Temple's bound for H₆⁵⁺ as a piece of the body-centred cubic lattice

Nuclei 1–6, each of charge 1, are fixed at (0,1,0), (1,0,1), (2,1,0), (3,2,1), (4,1,2) and (5,2,1), in units of 3/√3. An electron in ℝ³, at distances r₁, …, r₆ from them, has H = −½Δ − 1/r₁ − … − 1/r₆ in atomic units. We enclose its ground energy E from a trial function's mean ⟨H⟩ and variance σ².

Bounds are rounded outwards (lower ones down, upper ones up), and gaps come from the printed numbers. Each basis's ⟨H⟩ and Eckart's numerator are rounded up, and ρ and Eckart's denominator down.

The point group C₂ makes the sites within {1,6}, {2,5} and {3,4} equivalent. The distances, which the sums use unrounded, are
site | to 1 | to 2 | to 3 | to 4 | to 5 | to 6 | others' charge/distance, summed | ⟨H⟩ in its 1s orbital
1 | 0 | 3 | 3.46 | 5.74 | 7.75 | 9 | 1.04 | −1.53
2 | 3 | 0 | 3 | 4.90 | 5.74 | 7.75 | 1.17 | −1.67
3 | 3.46 | 3 | 0 | 3 | 4.90 | 5.74 | 1.33 | −1.83

The ground state has no node, so the group leaves it unchanged, and all trial functions below are invariant too. If ρ is at most the next level of that symmetry, then ⟨(H−E)(H−ρ)⟩ ≥ 0, so E ≥ ⟨H⟩ − σ²/(ρ − ⟨H⟩) once ⟨H⟩ < ρ. Birman–Schwinger with N Sturmian shells on each of the 6 sites and a bounded tail certifies these floors under the first three such levels:
N | lowest | second | third | time
2 | −3.57 | −3.56 | −3.55 | 20 ms
4 | −2.21 | −2.10 | −2.04 | 20 ms
6 | −2.00 | −1.78 | −1.67 | 70 ms
8 | −1.97 | −1.70 | −1.56 | 0.4 s
10 | −1.952 | −1.670 | −1.517 | 1.6 s
So take ρ = −1.67.

As a first trial function u, add up
2e^(−0.4rᵢ²) + e^(−2.5rᵢ²) for i = 1,6;
3e^(−0.4rᵢ²) + 3e^(−2.5rᵢ²) for i = 2,5;
e^(−0.08rᵢ²) + 10e^(−0.4rᵢ²) + 7e^(−2.5rᵢ²) for i = 3,4.
With T = −½Δ and V = T − H, normalized u has ⟨T⟩ = 0.408, ⟨V⟩ = 2.314, ‖Tu‖² = 0.682, 2⟨Tu,Vu⟩ = 2.975 and ⟨V²⟩ = 6.181. So ⟨H⟩ is in [−1.906, −1.905] and σ² = ‖Hu‖² − ⟨H⟩² ≈ 0.682 − 2.975 + 6.181 − 3.631, from unrounded integrals, is at most 0.257, which gives E ≥ −1.906 − 0.257/0.235 ≥ −3.00.

Now give each site Gaussians with exponents 0.02×2.5ʲ, j = 0–31 for s, 1–10 for p, 1–6 for d and 2–4 for f, and keep their combinations of that symmetry; the interval integrals take 8.0 s. Temple uses the Ritz vector, and Lehmann's bound is Temple's maximized over the basis, which grows in j or in angular momentum, whichever gives the smaller σ². The split is the percentage of σ² within 0.12 of a site, from 0.12 to 1.2, and beyond 1.2 (uncertified).
basis | size | ⟨H⟩ | σ² ≤ | split | Temple | Lehmann | its gap/(−E)
s, j≤3 | 12 | −1.866 | 0.286 | 33/52/15 | −3.33 | −3.19 | 68%
s, j≤6 | 21 | −1.917 | 0.220 | 76/16/8 | −2.81 | −2.65 | 38%
s, j≤10 | 33 | −1.919 | 0.0647 | 62/12/26 | −2.18 | −2.17 | 13%
s, j≤15 | 48 | −1.919 | 0.0287 | 15/27/58 | −2.04 | −2.03 | 5.7%
sp, j≤15 | 138 | −1.9417 | 0.00564 | 69/7/24 | −1.963 | −1.962 | 1.0%
sp, j≤20 | 153 | −1.94174 | 0.00217 | 19/19/62 | −1.9498 | −1.9493 | 0.39%
spd, j≤20 | 243 | −1.94248 | 0.000605 | 66/10/24 | −1.9448 | −1.9446 | 0.11%
spd, j≤25 | 258 | −1.942480 | 0.000254 | 17/25/58 | −1.94342 | −1.94328 | 0.041%
spdf, j≤25 | 321 | −1.942520 | 6.52×10⁻⁵ | 65/13/22 | −1.94276 | −1.94273 | 0.011%
spdf, j≤31 | 339 | −1.9425209 | 2.73×10⁻⁵ | 16/32/52 | −1.942622 | −1.942594 | 0.0038%
In the last row Temple's bound is 2.73×10⁻⁵/0.273 ≈ 0.00010 under ⟨H⟩, and beats the Sturmian floor −1.952.

Raising the top exponent from 4.9 to 191 divides σ² by 3.4 and lifts Temple's bound by 0.63, while the unrounded ⟨H⟩ moves by 0.002. A missing cusp costs variance in proportion to (charge × ψ)² at the site. The best ψ has |ψ| = 0.062 at {1,6}, |ψ| = 0.14 at {2,5} and |ψ| = 0.36 at {3,4}, which, counting every site, predicts shares of 2%, 13% and 85% (rounded to total 100%); within 0.12 of the sites, the row s, j≤6 has 3%, 11% and 86%.

Leaving out some of the 339 functions moves the two unrounded bounds as follows:
left out | ⟨H⟩ rises by | Lehmann falls by
j>10 | 7.3×10⁻⁶ | 0.12
exponents up to 0.05 | 3.6×10⁻⁷ | 3.3×10⁻⁶
p | 0.0012 | 0.014
d | 0.00042 | 0.0035
f | 4.0×10⁻⁵ | 0.00055
those on {1,6} | 0.0017 | 0.0024
those on {2,5} | 0.0074 | 0.0058
those on {3,4} | 0.072 | 0.099

The second level's floor from N = 4, −2.10, is under E itself and can't serve as ρ. With ρ = −1.78 from N = 6, Temple's last gap would be 0.00017 in place of 0.00010. Ignoring symmetry, ρ couldn't exceed the first excited level, about −1.815 (uncertified), which would widen the gap at least 2.1-fold. Lehmann's method with two levels under ρ = −1.52 gives E ≥ −1.942568. Its floor for the second level of this symmetry, with the second Ritz value, puts that level in [−1.64884, −1.64866], which is [0.29368, 0.29391] above E. By Eckart's inequality, at most (⟨H⟩ − E)/(ρ − E) ≤ 4.8×10⁻⁵/0.272 ≤ 0.00018 of the last Ritz vector's squared norm lies outside the true state. Altogether −1.942568 ≤ E ≤ −1.9425209.